Quantum free energy of scalar vibrations on the dual bow-tie lattice at T = 1/4

The infinite dual bow-tie lattice has sites A, B and C in each cell (r₁,r₂). The bonds are A–B, A–B(1,0), A–C(0,−1), B–C, B–C(−1,0) and their translates, where a bare letter means cell 0. Each site has one displacement u, with mass 4 on A, C and 1 on B. Bonds have energy ½κ(u − u′)², with κ = 1 on every bond. With ħ and Boltzmann's constant 1, bound W, the excess of the quantum over the classical free energy per mode.

Bounds are rounded outwards (lower ones down, upper ones up), and the gaps between them come from the printed numbers.

W is the mean of g = T ln(sinh y/y), y = 2√x, over the eigenvalues x = ω² of D, the matrix of force constants with each row divided by the mass of its site. As a sum of T ln(1 + x/ν²) over Matsubara frequencies ν, g(x) has derivatives of alternating sign. The absolute entries of D map the site weights (1, 4, 1) to (3, 20, 3), at most 5 times as much, so x ≤ 5.

Each of the two sites A and C has one spring to mass 4 and two springs to mass 1, so Dᵢᵢ = 3/4 and (D²)ᵢᵢ = (3/4)² + 1/16 + 2×1/4 = 9/8.
Site B has four springs to mass 4, so Dᵢᵢ = 4 and (D²)ᵢᵢ = 4² + 4×1/4 = 17.

For k = 0, 1, …, the moments mₖ = ⟨xᵏ⟩ begin 1, 11/6, 77/12, 635/24, 5417/48, 46591/96, 6281/3, 217219/24. The means of (5 − x)xᵏ begin 19/6, 11/4, 45/8, 311/16, 7579/96, 31963/96.

A Gauss, Radau or Lobatto rule replaces the spectrum by a few weighted nodes with the same moments up to order K, fixing none, one or both ends of x's range as nodes. The others are the roots of a polynomial that is orthogonal under the weight which vanishes at those ends. The rule integrates a Hermite interpolant of g, whose remainder has one sign, so rules with a node at 0 give lower bounds and the others upper bounds.
K = 1: Lobatto gives (19/30) g(0) + (11/30) g(5), so W ≥ 0.209.
   Gauss gives g(11/6), so W ≤ 0.254.
K = 2: Radau gives (10/21) g(0) + (11/21) g(7/2), so W ≥ 0.2263.
   Radau gives (361/471) g(33/38) + (110/471) g(5) ≈ 0.10034 + 0.13318, so W ≤ 0.2336.
K = 3: Lobatto gives (82/225) g(0) + 0.4550 g(45/22) + (176/975) g(5) ≈ 0 + 0.1266 + 0.1029, so W ≥ 0.2295.
   Gauss, from the roots of 110x² − 529x + 264, gives 0.6553 g(0.5656) + 0.3447 g(4.244) ≈ 0.0577 + 0.1733, so W ≤ 0.2310.
K = 4: Radau, from the roots of 352x² − 1782x + 1157, gives (446/3471) g(0) + 0.5412393 g(0.7648144) + 0.33026746 g(4.2976856) ≈ 0 + 0.06307056 + 0.16765936, so W ≥ 0.23072.
   Radau, from the roots of 492x² − 2212x + 1047, gives 0.6410085 g(0.537614) + 0.2939864 g(3.95832) + (446/6861) g(5) ≈ 0.053804 + 0.139978 + 0.037069, so W ≤ 0.23086.
K = 5: Lobatto, from the roots of 4188x² − 20692x + 12723, gives 0.1092 g(0) + 0.554684 g(0.719715) + 0.316689 g(4.22107) + 0.0194705 g(5) ≈ 0 + 0.0611131 + 0.1585377 + 0.0111030, so W ≥ 0.230753.
   Gauss, from the roots of 2676x³ − 16096x² + 21053x − 6117, gives 0.4975431 g(0.4107151) + 0.178134 g(1.29008) + 0.3243226 g(4.314154) ≈ 0.0323664 + 0.0332795 + 0.1651302, so W ≤ 0.230777.
K = 6: Radau, from the roots of 195744x³ − 1553760x² + 3445358x − 1684549, gives 0.09436 g(0) + 0.55895 g(0.67914) + 0.03510 g(2.922) + 0.311589 g(4.33637) ≈ 0 + 0.058361 + 0.013121 + 0.159279, so W ≥ 0.230761.
   Radau, from the roots of 999936x³ − 5488500x² + 5501692x − 1166241, gives 0.3290525 g(0.2931083) + 0.3398167 g(0.9335976) + 0.3198744 g(4.262145) + 0.0112564 g(5) ≈ 0.0154895 + 0.0475174 + 0.1613409 + 0.0064189, so W ≤ 0.230767.

Gaps are relative to the last row's midpoint, W ≈ 0.231.
K | W ≥ | W ≤ | gap/W
6 | 0.2307615 | 0.2307668 | 0.0023%
7 | 0.2307641 | 0.2307654 | 0.00056%
8 | 0.23076504 | 0.23076520 | 6.9×10⁻⁵%
These rules and 20 exact moments took 0.05 s. The Wigner–Kirkwood series begins 11/36 − 77/540 + 254/1701 − 5417/28350 ≈ 0.1212, with growing terms from the second on. Over a range of T, K = 8 gives:
T | W ≥ | W ≤
1 | 0.074295 | 0.074296
1/2 | 0.138508 | 0.138509
1/4 | 0.230765 | 0.230766
1/8 | 0.332019 | 0.332047
1/16 | 0.42034 | 0.42074

Doubling the mass of every A changes the moments to 1, 41/24, 1169/192, 38393/1536, 430091/4096, …, and K = 8 then gives 0.21388561 ≤ W′ ≤ 0.21388569. The reduced isotopic partition-function ratio r per A has ln r = 3(W − W′)/T, so 0.2025522 ≤ ln r ≤ 0.2025551, where Bigeleisen and Mayer's first-order formula gives 0.250.